Sturmian bounds for H₅⁴⁺ as a piece of the triangular lattice

Nuclei 1–5, each of charge 1, are fixed in the xy plane at (0,1), (1,0), (1,2), (2,1) and (4,1), with x in units of 1 and y in units of √3. An electron in ℝ³, at distances r₁, …, r₅ from them, has H = −½Δ − 1/r₁ − … − 1/r₅ in atomic units. We enclose its ground energy E.

Bounds are rounded outwards (lower ones down, upper ones up), and the ratios Mv/v up for E's lower bound and down for its upper one. Gaps and percentages of −E come from the printed bounds.

The point group C₂v makes the sites within {2,3} equivalent. The table gives the distances Rᵢⱼ, the potential of the other charges Zⱼ, and ⟨H⟩ (rounded up) in each nucleus's own 1s orbital. Distances, overlaps and matrices are shown rounded, but used unrounded.
site | to 1 | to 2 | to 3 | to 4 | to 5 | Σ Zⱼ/Rᵢⱼ | 1s energy
1 | 0 | 2 | 2 | 2 | 4 | 1.75 | −2.16
2 | 2 | 0 | 3.46 | 2 | 3.46 | 1.58 | −2.01
4 | 2 | 2 | 2 | 0 | 2 | 2.00 | −2.39
5 | 4 | 3.46 | 3.46 | 2 | 0 | 1.33 | −1.79
Site 4 gives E ≤ −2.39, and merging all 5 units of charge gives E ≥ −12.5.

In the inner product of −½Δ + k²/2, k/rᵢ = Σₙ Pᵢₙ/n, where Pᵢₙ projects on the n² Sturmians of shell n about site i (hydrogen orbitals, all with exponent k). So H ≥ −k²/2 exactly when K = Σ ZᵢPᵢₙ/n is at most k (Birman–Schwinger). Past shell N, replacing 1/n by 1/(N+1) raises K and gives a lower bound on E, while replacing it by 0 gives an upper bound. As Σₙ Pᵢₙ = 1, either leaves a finite matrix.

For N = 1, K ≤ 2.5 + ½Σ ZᵢPᵢ₁, and that sum's nonzero eigenvalues are those of Mᵢⱼ = S(Rᵢⱼ)Zⱼ, with the overlap S(R) = (1+kR)e^(−kR). For a positive v, the top one lies between the least and greatest (Mv)ᵢ/vᵢ (Collatz–Wielandt). At k = 3.05, S(2) = 0.016 and the rest are under 0.0005. Here are M, with its columns summed over equivalent sites, and a v:
M | 1 | 2,3 | 4 | 5 | v | Mv/v
1 | 1 | 0.032 | 0.016 | <0.001 | 1 | 1.048
2 | 0.016 | 1.000 | 0.016 | <0.001 | 1 | 1.033
4 | 0.016 | 0.032 | 1 | 0.016 | 1 | 1.064
5 | <0.001 | 0.001 | 0.016 | 1 | 1 | 1.017
So K ≤ 2.5 + 1.064/2 ≤ 3.05, and E ≥ −4.65125.
For the upper bound, K ≥ Σ ZᵢPᵢ₁. At k = 1.5, S(2) = 0.199, S(3.46) = 0.034 and S(4) = 0.017. Here are M, with its columns summed over equivalent sites, and a v:
M | 1 | 2,3 | 4 | 5 | v | Mv/v
1 | 1 | 0.398 | 0.199 | 0.017 | 4 | 1.506
2 | 0.199 | 1.034 | 0.199 | 0.034 | 3 | 1.588
4 | 0.199 | 0.398 | 1 | 0.199 | 4 | 1.597
5 | 0.017 | 0.069 | 0.199 | 1 | 2 | 1.535
So K reaches 1.506 ≥ 1.5, and E ≤ −1.125.

More shells, with k tuned, give these bounds in interval arithmetic. Only functions invariant under C₂v are needed, as the ground state is positive.
N | functions | tail 5/(N+1) | lower | upper | gap/(−E) | time
1 | 4 | 5/2 | −4.57 | −1.17 | 132% | 50 ms
2 | 13 | 5/3 | −3.02 | −1.74 | 50% | 40 ms
3 | 31 | 5/4 | −2.69 | −2.20 | 19% | 50 ms
4 | 59 | 1 | −2.62 | −2.45 | 6.6% | 50 ms
6 | 158 | 5/7 | −2.583 | −2.551 | 1.2% | 80 ms
8 | 330 | 5/9 | −2.577 | −2.562 | 0.58% | 0.2 s
12 | 973 | 5/13 | −2.5728 | −2.5682 | 0.18% | 2.1 s
15 | 1796 | 5/16 | −2.5720 | −2.5696 | 0.093% | 6.4 s
From N = 8 to 15 the gap falls like N^−2.9. The upper bound passes site 4's −2.39 by N = 4. An uncertified Ritz calculation in 251 Gaussians gives −2.5711.

A cut only misprices the weight beyond it. Here, uncertified, are the N = 15 trial state's weights ⟨Pᵢₙ⟩ in percent, the Gaussians' ⟨1/rᵢ⟩ = −∂E/∂Zᵢ, and the same derivative of the N = 2 lower bound.
site | n=1 | 2 | 3 | 4 | 5 | 6 | n>6 | ⟨1/rᵢ⟩ | at N=2
1 | 21.0 | 31.0 | 30.1 | 12.3 | 2.2 | 1.2 | 2.2 | 0.722 | 1.11
2 | 10.4 | 22.8 | 34.6 | 22.7 | 5.3 | 1.3 | 2.9 | 0.580 | 0.922
4 | 44.2 | 33.4 | 16.4 | 3.6 | 0.8 | 0.4 | 1.2 | 0.968 | 1.22
5 | 2.0 | 7.6 | 22.1 | 32.6 | 22.1 | 7.4 | 6.2 | 0.394 | 0.716
So ⟨−½Δ⟩ ≈ −2.571 + 0.722 + 2×0.580 + 0.968 + 0.394 ≈ 0.67. Cutting only some sites from 8 shells to 2 drops the lower bound from −2.577 to −2.719 for {5} (5.5% of −E), −2.703 for {2,3} (4.9%), −2.614 for {1} (1.4%) and −2.591 for {4} (0.54%).

Taking one nucleus away, with the others fixed, releases its repulsion less the rise in E:
removed | N | new E | repulsion lost | net energy released
1 | 16 | [−1.9996, −1.9977] | 1.75 | [1.1757, 1.1800]
2 | 10 | [−2.0840, −2.0776] | [1.5773, 1.5774] | [1.0829, 1.0918]
4 | 13 | [−1.8425, −1.8378] | 2 | [1.2658, 1.2729]
5 | 16 | [−2.2121, −2.2106] | [1.3273, 1.3274] | [0.9659, 0.9699]
Losing nucleus 4 provably releases most among these.